Bounds on the lowest ²Σ⁺ and ⁴Σ⁺ levels of LiHeH³⁺ (line with spacings R and 5R/4, R = 1.25 bohr)

Three electrons move in the continuum around fixed nuclei: H, He and Li lie on a line in that order, with spacings R and 5R/4, where R = 1.25. In atomic units Ĥ = h₁ + h₂ + h₃ + 1/r₁₂ + 1/r₁₃ + 1/r₂₃, with h = −∇²/2 − 1/r_H − 2/r_He − 3/r_Li. Energies omit the nuclear repulsion, 2/1.25 + 6/1.5625 + 3/2.8125 ≈ 6.507. The point group is C∞v, of whose rotations about the z axis only multiples of 45° are used to sort the states. In each of the sectors ²Σ⁺ (totally symmetric) and ⁴Σ⁺, the levels are E₀ ≤ E₁ ≤ …, with each multiplet counted once. Enclose E₀.

Bounds are rounded outwards (lower ones and ρ down, upper ones up). Percentage gaps come from the printed numbers.

The simplest bound unites the centres. With the hydrogen-like g_A = −∇²/2 − 6/r_A, h = (1/6)g_H + (1/3)g_He + (1/2)g_Li, so dropping the repulsion and filling each g's shells gives at least −40.5 for doublets (1s² 2s) and −27 for quartets (1s 2s 2p). The states of h below −0.92 are counted by the eigenvalues above 1 of its Birman–Schwinger kernel. Expanding that in 1950 Sturmians, with a bound on the rest, shows that eigenvalue number 28 is at most 0.977, so there are only 27: 9×σ + 5×π + 3×δ + φ. Gaussian orbitals |i⟩ approximate those, and 2×π + 3×σ more allow for correlation. Bounds on their residuals prove h ≥ Σ eᵢ|i⟩⟨i| − 0.92(1 − P), where P projects on all 34. These are the main ones used below, with their radius about the centre of charge, their mean inverse distance from each kind of centre (which shows where they sit) and their e:

orbital | √⟨r²⟩ | ⟨1/r_H⟩ | ⟨1/r_He⟩ | ⟨1/r_Li⟩ | e
1σ | 1.09 | 0.37 | 0.70 | 2.91 | −6.180
2σ | 0.992 | 0.79 | 2.08 | 0.79 | −4.582
1π | 1.55 | 0.44 | 0.71 | 0.78 | −2.676
3σ | 1.80 | 1.21 | 0.85 | 0.62 | −2.656
4σ | 2.1 | 0.35 | 0.55 | 0.78 | −2.237
5σ | 2.2 | 0.48 | 0.76 | 0.67 | −2.009
1δ | 2.4 | 0.37 | 0.47 | 0.47 | −1.577
6σ | 2.6 | 0.63 | 0.54 | 0.55 | −1.426
1φ | 3.6 | 0.28 | 0.32 | 0.31 | −1.007

Without repulsion a configuration has its bare energy, the sum of its e. Bazley's projection restores part of the repulsion: by Cauchy–Schwarz, 1/r₁₂ is at least the operator that is (Q r₁₂ Q)⁻¹ on a set Q of orbital pairs and 0 elsewhere. One use of it is to split Ĥ into pairs, as half the sum of hᵢ + hⱼ + 2/rᵢⱼ. Each term is then above −9.539 (³Σ⁺) as a triplet and −9.818 (¹Σ⁺) as a singlet. That gives (3/4)(−9.539 − 9.818) ≥ −14.518 for doublets, which have on average 3/2 pairs of each kind, and (3/2)(−9.539) ≥ −14.309 for quartets, whose three pairs are all triplets. With the three projected repulsions kept together, a state with an electron outside P is only known to lie above the other two electrons' bound plus that electron's −0.92. That is a ceiling on the bounds, at −10.895 − 0.92 = −11.815 for doublets and −10.139 − 0.92 = −11.059 for quartets. With all pairs in Q, the sectors with the lowest bounds are:

sector | lowest configuration | bare | configurations | E₀ ≥
²Σ⁺ | (1σ)² 2σ | −6.180 − 6.180 − 4.582 = −16.942 | 1472 | −14.141
²Π | (1σ)² 1π | −6.180 − 6.180 − 2.676 = −15.036 | 2141 | −12.351
²Δ | (1σ)² 1δ | −6.180 − 6.180 − 1.577 = −13.937 | 1619 | ceiling
²Φ | (1σ)² 1φ | −6.180 − 6.180 − 1.007 = −13.367 | 1131 | ceiling
⁴Σ⁺ | 1σ 2σ 3σ | −6.180 − 4.582 − 2.656 = −13.418 | 592 | −11.706
⁴Π | 1σ 2σ 1π | −6.180 − 4.582 − 2.676 = −13.438 | 994 | −11.601
⁴Δ | 1σ 2σ 1δ | −6.180 − 4.582 − 1.577 = −12.339 | 736 | ceiling
⁴Φ | 1σ 2σ 1φ | −6.180 − 4.582 − 1.007 = −11.769 | 510 | ceiling
⁴Σ⁻ | 1σ (1π)² | −6.180 − 2.676 − 2.676 = −11.532 | 504 | ceiling

The next bare energies in ²Σ⁺ are 1σ (2σ)² at −15.344, (1σ)² 3σ at −15.016 and (1σ)² 4σ at −14.597. The next bare energies in ⁴Σ⁺ are 1σ 2σ 4σ at −12.999, 1σ 2σ 5σ at −12.771 and 1σ 2σ 6σ at −12.188. With Q limited to pairs of the lowest orbitals (37 s in all), the ceiling and the first two levels' bounds are:

orbitals | ²Σ⁺ ceiling | E₀ ≥ | E₁ ≥ | ⁴Σ⁺ ceiling | E₀ ≥ | E₁ ≥
2 | −11.963 | −14.383 | −13.700 | −11.101 | −12.838 | −12.419
4 | −11.959 | −14.379 | −13.696 | −11.101 | −12.838 | −12.419
5 | −11.955 | −14.341 | −13.273 | −11.083 | −12.401 | −12.173
7 | −11.925 | −14.305 | −13.083 | −11.078 | −11.778 | −11.585
12 | −11.918 | −14.285 | −13.064 | −11.074 | −11.760 | −11.448
18 | −11.911 | −14.275 | −13.057 | −11.072 | −11.749 | −11.421
27 | −11.908 | −14.272 | −13.047 | −11.071 | −11.745 | −11.418
30 | −11.887 | −14.229 | −13.001 | −11.065 | −11.727 | −11.406
34 | −11.815 | −14.141 | −12.969 | −11.059 | −11.706 | −11.385

For a normalized ψ of K symmetrized correlated Gaussians, λ = ⟨Ĥ⟩ is an upper bound and r = (Ĥ − λ)ψ is the residual. If λ < ρ ≤ E₁, then (Ĥ − E₀)(Ĥ − ρ) ≥ 0, which gives Temple's E₀ ≥ λ − ‖r‖²/(ρ − λ). Even with half its kinetic energy, h is certified to stay above −11.9. So with T the electrons' kinetic energy and any s > 0, Ĥ + c ≥ (T + s)/2 for c = 35.7 + s/2. Dividing the product by Ĥ + c discounts the residual's short wavelengths, and gives the weighted bound E₀ ≥ λ − μ(ρ + c)/(ρ − λ) for a certified μ ≥ 2⟨r|(T + s)⁻¹|r⟩. Both norms are rounded up far enough to cover the rounding of λ.

²Σ⁺ has ρ = −12.969, s = 10 and c = 40.7:

K | λ | ‖r‖² | μ | Temple's bound | weighted bound | seconds
4 | −13.765 | 30.6 | 0.261 | −52.3 | −22.858 | 0.3
8 | −13.869 | 24.1 | 0.138 | −40.7 | −18.122 | 0.7
16 | −13.929 | 16.9 | 0.0628 | −31.6 | −15.744 | 1.3
32 | −13.956 | 10.4 | 0.0212 | −24.5 | −14.552 | 3.3
64 | −13.965 | 5.51 | 0.00595 | −19.50 | −14.131 | 10
128 | −13.9674 | 3.00 | 0.00142 | −16.98 | −14.0069 | 39
256 | −13.96798 | 1.73 | 0.000303 | −15.70 | −13.97640 | 160

In the last row ρ − λ = 0.99898, so the weighted bound subtracts 0.000303·27.731/0.99898 ≤ 0.00842.

⁴Σ⁺ has ρ = −11.385, s = 10 and c = 40.7:

K | λ | ‖r‖² | μ | Temple's bound | weighted bound | seconds
4 | −11.407 | 22.7 | 0.237 | −1043.3 | −327.210 | 0.2
8 | −11.538 | 20.7 | 0.142 | −146.9 | −38.746 | 0.5
16 | −11.610 | 14.5 | 0.0771 | −76.1 | −21.656 | 1.2
32 | −11.647 | 8.96 | 0.0313 | −45.9 | −15.150 | 3.2
64 | −11.661 | 6.00 | 0.00872 | −33.5 | −12.588 | 12
128 | −11.665 | 2.86 | 0.00243 | −21.9 | −11.920 | 43
256 | −11.6663 | 1.47 | 0.000472 | −16.90 | −11.7155 | 160

In the last row ρ − λ = 0.2813, so the weighted bound subtracts 0.000472·29.315/0.2813 ≤ 0.0492.

Here are the lower bounds together. In brackets is each one's gap to the best upper bound, relative to the ionization energy (the ion's ground energy, from a separate trial function, less this level's upper bound: −10.784 + 13.967 = 3.183 for ²Σ⁺) and the mean electron repulsion (1.642 for ⁴Σ⁺).

method | ²Σ⁺ | ⁴Σ⁺
united centres | −40.5 (834%) | −27 (934%)
bare | −16.942 (93%) | −13.418 (107%)
pairs | −14.518 (17%) | −14.309 (161%)
Bazley, 34 orbitals | −14.141 (5.4%) | −11.706 (2.4%)
Temple | −15.70 (54%) | −16.90 (319%)
weighted | −13.97640 (0.26%) | −11.7155 (3.0%)
E₀ ∈ | [−13.97640, −13.96798] | [−11.706, −11.6663]

⁴Σ⁺ − ²Σ⁺ is in [2.26198, 2.31010], and the first row whose bound on ⁴Σ⁺ proves that order is "bare". Adding at least 6.506 for the centres puts ²Σ⁺ above −7.471, at least 1.751 above separated ground-state Li⁺ + He⁺ + H⁺ (at most −(3 − 5/16)² − 2 ≤ −9.222, by a screened 1s² trial function). Adding at least 6.506 for the centres puts ⁴Σ⁺ above −5.200, at least 1.800 above separated ground-state Li²⁺ + He⁺ + H (−9/2 − 2 − 1/2 = −7). The lowest doublet is ²Σ⁺, as the same methods give ²Π ≥ −12.351 and at least −11.815 in every other sector. The lowest quartet is ⁴Σ⁺, as the same methods give ⁴Π ≥ −11.601 and at least −11.059 in every other sector. The last trial functions have these means, which are not bounds (Σ runs over the electrons or their pairs, and equivalent centres are averaged):

state | kinetic energy | r₁₂ | Σ1/rᵢⱼ | Σ1/r_H | Σ1/r_He | Σ1/r_Li
²Σ⁺ | 9.441 | 1.54 | 2.754 | 1.642 | 3.408 | 5.902
⁴Σ⁺ | 8.386 | 2.20 | 1.642 | 2.378 | 3.465 | 4.129